Completing the square for H₆⁵⁺ as a piece of the face-centred cubic lattice

Nuclei 1–6, each of charge 1, are fixed at (0,1,1), (1,1,0), (2,0,0), (2,2,0), (3,1,0) and (4,1,1), in units of 0.8/√2. An electron in ℝ³, at distances r₁, …, r₆ from them, has H = −½Δ − 1/r₁ − … − 1/r₆ in atomic units. We bound its ground energy E from below by an inequality that holds point by point.

Bounds are rounded outwards (lower ones down, upper ones up), and the proved floor on W also leaves a small margin. Gaps, and the percentages of them closed, come from the printed numbers.

For any real vector field F, ‖∇ψ + Fψ‖² ≥ 0 shows that E is at least the infimum of W = V + ½div F − ½|F|², V being H's potential. With unit vectors uᵢ pointing away from the nuclei, div uᵢ = 2/rᵢ. So F = u₁ + u₂ + u₃ + u₄ + u₅ + u₆ cancels V exactly, but reaches |F| = 6 far away and proves only E ≥ −18.

The point group C₂v makes the sites within {1,6}, {2,5} and {3,4} equivalent. The distances are
site | to 1 | to 2 | to 3 | to 4 | to 5 | to 6
1 | 0 | 0.8 | 1.39 | 1.39 | 1.79 | 2.26
2 | 0.8 | 0 | 0.8 | 0.8 | 1.13 | 1.79
3 | 1.39 | 0.8 | 0 | 1.13 | 0.8 | 1.39

Keep those cusps but let F = Σ fᵢuᵢ weaken with tᵢ = rᵢ/(rᵢ + 1). Then V + ½div F = Σ [(fᵢ − Zᵢ)/rᵢ + ½uᵢ·∇fᵢ], Zᵢ being the charges. Tuning the coefficients, and then searching among round ones nearby, gives
f₁ = 1 − 0.2t₁ − 2.2t₁² + t₁t₂ + 0.2t₁t₅ − 0.7t₁t₆,
f₂ = 1 − 1.9t₂ − 1.8t₂² + 0.7t₂t₁ + 1.8t₂(t₃+t₄) + 0.6t₂t₅ + 0.2t₂t₆,
f₃ = 1 − 2.4t₃ − 3t₃² + 1.3t₃(t₁+t₆) + 0.8t₃(t₂+t₅) + 0.3t₃t₄,
and the others by symmetry. Far away every t is 1, so Σ fᵢ = 2×(−0.9) + 2×2.4 + 2×0.1 = 3.2 and W = −5.12. At some nearer points, in floating point, with W from the two rounded columns before it:
point | all tᵢ | all fᵢ | V + ½div F | ½F² | W
centroid | 0.54 0.37 0.37 0.37 0.37 0.54 | 0.28 0.81 0.48 0.48 0.81 0.28 | −5.415 | 0.204 | −5.619
midway 1–2 | 0.29 0.29 0.51 0.51 0.59 0.67 | 0.75 1.04 0.05 0.05 0.75 0.19 | −4.041 | 0.793 | −4.834
midway 2–3 | 0.51 0.29 0.29 0.47 0.47 0.61 | 0.29 0.92 0.70 0.21 0.68 0.17 | −4.980 | 0.367 | −5.347
midway 2–5 | 0.56 0.36 0.36 0.36 0.36 0.56 | 0.23 0.81 0.51 0.51 0.81 0.23 | −5.495 | 0.020 | −5.515
midway 1–3 | 0.41 0.29 0.41 0.51 0.55 0.64 | 0.53 1.00 0.41 0.08 0.72 0.19 | −4.304 | 1.162 | −5.466
At a nucleus W stays finite, but can depend on the direction of approach: −4.45 ± 0.86 at 1, −5.18 ± 0.49 at 2 and −5.02 ± 0.44 at 3. The lowest value that a search finds is −5.778, at the distances 1.1, 0.74, 0.74, 0.74, 0.74, 1.1 from the nuclei. Points prove nothing between them, so interval arithmetic covers space, up to symmetry, with about 50000 boxes, and proves W ≥ −5.79 in all of them and beyond. Hence E ≥ −5.79.

W is concave in the coefficients, so tuning them is a convex problem. The proved floors below come from unrounded coefficients, tuned with a penalty on their size and a margin far away to spare boxes; the last column is the optimum without those, on sample points and uncertified. If ten million boxes give no proof, the penalty is raised, and the table counts only the last try. Gaps are measured from the top of −5.4992 ≤ E ≤ −5.4965, which 13 Sturmian shells give in 2.0 s.
terms in fᵢ | coefficients | E ≥ | gap/(−E) | boxes | time | optimum
tᵢ | 3 | −7.78 | 42% | 3000 | 0.2 s | −7.75
up to tᵢ² | 6 | −6.94 | 26% | 10000 | 0.4 s | −6.87
up to tᵢ⁴ | 12 | −6.29 | 14% | 50000 | 0.7 s | −6.22
up to tᵢ², tᵢtⱼ | 17 | −5.71 | 3.9% | 200000 | 2.2 s | −5.68
up to tᵢ³, tᵢtⱼ | 20 | −5.549 | 0.96% | 4000000 | 17 s | −5.545
up to tᵢ⁴, tᵢtⱼ, tᵢ²tⱼ, tᵢtⱼ² | 45 | −5.524 | 0.50% | 7000000 | 32 s | −5.515

From the optimum −6.87, two more powers of tᵢ close 47% of the gap, and the products tᵢtⱼ instead close 87%. Leaving out one product and its symmetric partners lowers the optimum −5.68 to −5.72 for t₂t₃ (0.8 apart), but widens the fourth row's optimal gap by under a fifth for t₁t₂ (0.8 apart), t₁t₃ (1.39 apart), t₁t₅ (1.79 apart), t₁t₆ (2.26 apart), t₂t₅ (1.13 apart) or t₃t₄ (1.13 apart).